16 bosons with linear forces in 3D

In the 3D continuum (ħ = 1), 16 bosons have H = Σ pᵢ²/2 + Σ rᵢⱼ, with 120 pairs. Bound the lowest energy E at zero total momentum.

Final and intermediate bounds are rounded outwards (lower ones down, upper ones up), with their coefficients rounded in the safe direction. Gaps come from the printed numbers.

1. Hall and Post's identity. At zero total momentum Σ pᵢ² = Σ (pᵢ − pⱼ)²/16, so H is 1/8 of a sum over pairs of h = −∇² + 8r.

2. A Coulomb envelope. Positive powers of r are convex in 1/r, so they lie above their tangents, and −∇² − g/r ≥ −g²/(2ℓ + 2)² at angular momentum ℓ.
Touching at r = 0.63, h ≥ −∇² + 10.08 − 3.1752/r ≥ 10.08 − 3.1752²/4 ≥ 7.559.
So E ≥ 15·7.559 ≥ 113.38.

3. Local energies. If φu > 0 and Q = r(h − ε)(φu)/φ ≥ 0, then h ≥ ε at that angular momentum, by Barta's inequality. The polynomial u is the series solution of Q = 0, cut off and rounded down.
ε = 8.2, φ = exp(−2.2r): Q = −ru″ − (2 − 4.4r)u′ + (4.4 − 13.04r + 8r²)u.
Then u = 1 + 2.2r gives Q ≥ 6.32r − 20.7r² + 17.6r³ ≥ 0, as 20.7² ≤ 4·6.32·17.6.
ε = 8.8, φ = exp(−3.1r): Q = −ru″ − (2 − 6.2r)u′ + (6.2 − 18.41r + 8r²)u.
Then u = 1 + 3.1r + 3.3r² gives Q ≥ 0.23r + 12.3r² − 36.0r³ + 26.4r⁴ ≥ 0, as 36.0² ≤ 4·12.3·26.4.
ε = 9.09, φ = exp(−3.8r): Q = −ru″ − (2 − 7.6r)u′ + (7.6 − 23.53r + 8r²)u.
Then u = 1 + 3.8r + 5.70r² + 4.04r³ gives Q ≥ 0.03r + 0.066r² + 19.09r³ − 49.47r⁴ + 32.32r⁵ ≥ 0, as 49.47² ≤ 4·19.09·32.32.
ε = 9.20, φ = exp(−4.4r): Q = −ru″ − (2 − 8.8r)u′ + (8.8 − 28.56r + 8r²)u.
Then u = 1 + 4.4r + 8.14r² + 8.10r³ + 4.39r⁴ gives Q ≥ 0.04r + 0.032r² + 0.0416r³ + 26.94r⁴ − 60.58r⁵ + 35.12r⁶ ≥ 0, as 60.58² ≤ 4·26.94·35.12.
The first polynomial gives E ≥ 15·8.2 = 123, and the last E ≥ 15·9.20 = 138.

4. A trial state. With all 16 in exp(−r²/2), the relative motion has the oscillator energy 45/2, half of it kinetic, and Σ⟨rᵢⱼ⟩ = 120·2√(2/π) ≤ 191.50.

5. The upper bound. Stretching that state by t gives ⟨H⟩ ≤ 45/(4t²) + 191.5t. At t = 0.49, E ≤ 140.70.

Result: 138 ≤ E ≤ 140.70. Relative to the trial state's kinetic energy, (45/4)/0.49² ≈ 46.9, the gaps are 58.3% (Coulomb envelope), 37.7% (first polynomial) and 5.8% (last polynomial). The pair's numerical solution, which guided each ε, would give 140.29 (uncertified).